A ground-state mean from energy bounds: the Ising model in a tilted field on an infinite chain of linked triangles

Each site has a spin ½ with Pauli matrices X, Y, Z, and a string is a product of these. H is the sum of h over all shifts of the site numbers by multiples of 3. Its ground-state energy is e₀ for each copy of h. Enclose ⟨O⟩ in any ground state that those shifts leave unchanged, for
  (a) h = −4Z₁Z₂ − 4Z₁Z₃ − Z₂Z₃ − 4Z₃Z₄ − 2X₁ − 5X₂ − 5X₃ − 2Z₁ − 2Z₂ − Z₃
    O = X₁ + X₂ + X₃
  (b) h = −2Z₁Z₂ − 2Z₁Z₃ − 2Z₂Z₃ − 2Z₃Z₄ − X₁ − X₂ − X₃ − 2Z₁ − 2Z₂ − 2Z₃
    O = X₁ + X₂ + X₃
  (c) h = −Z₁Z₂ − 3Z₁Z₃ − 3Z₂Z₃ − Z₃Z₄ − X₁ − 3X₂ − X₃ − 2Z₁ − Z₂ − Z₃
    O = Z₁ + Z₂ + Z₃

Bounds are rounded outwards (lower ones down, upper ones up). Percentages come from the rounded numbers as printed.

(a) For an upper bound, take these blocks side by side (unnormalized, with Z = 1 on ↑), repeated every three sites:
  3|↑⟩ + |↓⟩ on site 2, with ⟨X₂⟩ = 3/5, ⟨Z₂⟩ = 4/5
  4|↑↑⟩ + |↓↑⟩ on sites 3 and 4, with ⟨X₃⟩ = 8/17, ⟨Z₃⟩ = ⟨Z₃Z₄⟩ = 15/17, ⟨X₄⟩ = 0, ⟨Z₄⟩ = 1
A term's mean is the product of its parts' means in the blocks. This gives ⟨h⟩ = −4·(4/5) − 4·(15/17) − (4/5)·(15/17) − 4·(15/17) − 5·(3/5) − 5·(8/17) − 2 − 2·(4/5) − 15/17 = −104/5 = −20.8.

From here on, consider only states that H's shifts leave unchanged, so that a string and its shifts have the same mean. If K = h + λO has ⟨K⟩ ≥ L in every such state, then in a ground state λ⟨O⟩ is at least L minus the trial energy.

For λ = 2, K = −4Z₁Z₂ − 4Z₁Z₃ − Z₂Z₃ − 4Z₃Z₄ − 3X₂ − 3X₃ − 2Z₁ − 2Z₂ − Z₃. On any set of mutually anticommuting strings P, Σ⟨P⟩² ≤ 1, because the operator Σ⟨P⟩P has the mean Σ⟨P⟩² and squares to that same number. These inequalities can be added with weights. The weighted sets
  2 × {Z₁}
  2 × {X₂, Z₂}
  4 × {Z₁Z₂, X₂}
  1 × {X₃, Z₃}
  4 × {Z₁Z₃, X₃}
  1 × {Z₂Z₃, X₂}
  4 × {Z₃Z₄, X₃}
add up to 4⟨Z₁Z₂⟩² + 4⟨Z₁Z₃⟩² + ⟨Z₂Z₃⟩² + 4⟨Z₃Z₄⟩² + 7⟨X₂⟩² + 9⟨X₃⟩² + 2⟨Z₁⟩² + 2⟨Z₂⟩² + ⟨Z₃⟩² ≤ 18. By Cauchy–Schwarz, with each squared coupling divided by its coefficient in that sum,
  ⟨K⟩² ≤ 18·(16/4 + 16/4 + 1 + 16/4 + 9/7 + 9/9 + 4/2 + 4/2 + 1) = 2556/7,
so ⟨O⟩ ≥ (−√(2556/7) + 20.8)/2 ≥ 0.845.

For λ = −3, K = −4Z₁Z₂ − 4Z₁Z₃ − Z₂Z₃ − 4Z₃Z₄ − 5X₁ − 8X₂ − 8X₃ − 2Z₁ − 2Z₂ − Z₃. The weighted sets
  2 × {X₁, Z₁}
  2 × {X₂, Z₂}
  4 × {Z₁Z₂, X₂}
  1 × {X₃, Z₃}
  2 × {Z₁Z₃, X₁}
  2 × {Z₁Z₃, X₃}
  1 × {Z₂Z₃, X₂}
  4 × {Z₃Z₄, X₃}
add up to 4⟨Z₁Z₂⟩² + 4⟨Z₁Z₃⟩² + ⟨Z₂Z₃⟩² + 4⟨Z₃Z₄⟩² + 4⟨X₁⟩² + 7⟨X₂⟩² + 7⟨X₃⟩² + 2⟨Z₁⟩² + 2⟨Z₂⟩² + ⟨Z₃⟩² ≤ 18. By Cauchy–Schwarz,
  ⟨K⟩² ≤ 18·(16/4 + 16/4 + 1 + 16/4 + 25/4 + 64/7 + 64/7 + 4/2 + 4/2 + 1) = 10719/14,
so ⟨O⟩ ≤ (√(10719/14) − 20.8)/3 ≤ 2.291.

Hence 0.845 ≤ ⟨O⟩ ≤ 2.291, which is 24% of [−3, 3]. Numerically (uncertified, on a ring of 12 sites) ⟨O⟩ ≈ 1.226.

(b) For an upper bound, take these blocks side by side, repeated every three sites:
  7|↑⟩ + |↓⟩ on site 2, with ⟨X₂⟩ = 7/25, ⟨Z₂⟩ = 24/25
  |↑↑⟩ on sites 3 and 4, with ⟨X₃⟩ = ⟨X₄⟩ = 0, ⟨Z₃⟩ = ⟨Z₄⟩ = ⟨Z₃Z₄⟩ = 1
This gives ⟨h⟩ = −2·(24/25) − 2 − 2·(24/25) − 2 − 7/25 − 2 − 2·(24/25) − 2 = −14.04.

For λ = 1, K = −2Z₁Z₂ − 2Z₁Z₃ − 2Z₂Z₃ − 2Z₃Z₄ − 2Z₁ − 2Z₂ − 2Z₃. The weighted sets
  1 × {Z₁}
  1 × {Z₂}
  1 × {Z₁Z₂}
  1 × {Z₃}
  1 × {Z₁Z₃}
  1 × {Z₂Z₃}
  1 × {Z₃Z₄}
add up to ⟨Z₁Z₂⟩² + ⟨Z₁Z₃⟩² + ⟨Z₂Z₃⟩² + ⟨Z₃Z₄⟩² + ⟨Z₁⟩² + ⟨Z₂⟩² + ⟨Z₃⟩² ≤ 7. By Cauchy–Schwarz,
  ⟨K⟩² ≤ 7·(4 + 4 + 4 + 4 + 4 + 4 + 4) = 196,
so ⟨O⟩ ≥ (−√196 + 14.04) ≥ 0.040.

For λ = −1, K = −2Z₁Z₂ − 2Z₁Z₃ − 2Z₂Z₃ − 2Z₃Z₄ − 2X₁ − 2X₂ − 2X₃ − 2Z₁ − 2Z₂ − 2Z₃. The weighted sets
  3 × {X₁, Z₁}
  3 × {X₂, Z₂}
  2 × {Z₁Z₂, X₁}
  1 × {Z₁Z₂, X₂}
  3 × {X₃, Z₃}
  2 × {Z₁Z₃, X₁}
  1 × {Z₁Z₃, X₃}
  3 × {Z₂Z₃, X₂}
  3 × {Z₃Z₄, X₃}
add up to 3⟨Z₁Z₂⟩² + 3⟨Z₁Z₃⟩² + 3⟨Z₂Z₃⟩² + 3⟨Z₃Z₄⟩² + 7⟨X₁⟩² + 7⟨X₂⟩² + 7⟨X₃⟩² + 3⟨Z₁⟩² + 3⟨Z₂⟩² + 3⟨Z₃⟩² ≤ 21. By Cauchy–Schwarz,
  ⟨K⟩² ≤ 21·(4/3 + 4/3 + 4/3 + 4/3 + 4/7 + 4/7 + 4/7 + 4/3 + 4/3 + 4/3) = 232,
so ⟨O⟩ ≤ (√232 − 14.04) ≤ 1.192.

Hence 0.040 ≤ ⟨O⟩ ≤ 1.192, which is 19% of [−3, 3]. Numerically ⟨O⟩ ≈ 0.416.

(c) For an upper bound, take the state, repeated every three sites:
  4|↑↑↑⟩ + |↑↓↑⟩ on sites 1, 2 and 3, with ⟨X₁⟩ = ⟨X₃⟩ = 0, ⟨Z₁⟩ = ⟨Z₃⟩ = ⟨Z₁Z₃⟩ = 1, ⟨X₂⟩ = 8/17, ⟨Z₂⟩ = ⟨Z₁Z₂⟩ = ⟨Z₂Z₃⟩ = 15/17
This gives ⟨h⟩ = −15/17 − 3 − 3·(15/17) − 1 − 3·(8/17) − 2 − 15/17 − 1 = −218/17 ≤ −12.8235.

For λ = 1, K = −Z₁Z₂ − 3Z₁Z₃ − 3Z₂Z₃ − Z₃Z₄ − X₁ − 3X₂ − X₃ − Z₁. The weighted sets
  2 × {X₁, Z₁}
  2 × {Z₁Z₂, X₂}
  3 × {Z₁Z₃, X₁}
  3 × {Z₁Z₃, X₃}
  7 × {Z₂Z₃, X₂}
  2 × {Z₃Z₄, X₃}
add up to 2⟨Z₁Z₂⟩² + 6⟨Z₁Z₃⟩² + 7⟨Z₂Z₃⟩² + 2⟨Z₃Z₄⟩² + 5⟨X₁⟩² + 9⟨X₂⟩² + 5⟨X₃⟩² + 2⟨Z₁⟩² ≤ 19. By Cauchy–Schwarz,
  ⟨K⟩² ≤ 19·(1/2 + 9/6 + 9/7 + 1/2 + 1/5 + 9/9 + 1/5 + 1/2) = 3781/35,
so ⟨O⟩ ≥ (−√(3781/35) + 12.8235) ≥ 2.429.

For λ = −4, K = −Z₁Z₂ − 3Z₁Z₃ − 3Z₂Z₃ − Z₃Z₄ − X₁ − 3X₂ − X₃ − 6Z₁ − 5Z₂ − 5Z₃. The weighted sets
  6 × {X₁, Z₁}
  5 × {X₂, Z₂}
  1 × {Z₁Z₂, X₂}
  5 × {X₃, Z₃}
  2 × {Z₁Z₃, X₁}
  1 × {Z₁Z₃, X₃}
  3 × {Z₂Z₃, X₂}
  1 × {Z₃Z₄, X₃}
add up to ⟨Z₁Z₂⟩² + 3⟨Z₁Z₃⟩² + 3⟨Z₂Z₃⟩² + ⟨Z₃Z₄⟩² + 8⟨X₁⟩² + 9⟨X₂⟩² + 7⟨X₃⟩² + 6⟨Z₁⟩² + 5⟨Z₂⟩² + 5⟨Z₃⟩² ≤ 24. By Cauchy–Schwarz,
  ⟨K⟩² ≤ 24·(1 + 9/3 + 9/3 + 1 + 1/8 + 9/9 + 1/7 + 36/6 + 25/5 + 25/5) = 4245/7,
so ⟨O⟩ ≤ (√(4245/7) − 12.8235)/4 ≤ 2.951.

Hence 2.429 ≤ ⟨O⟩ ≤ 2.951, which is 8.7% of [−3, 3]. Numerically ⟨O⟩ ≈ 2.834.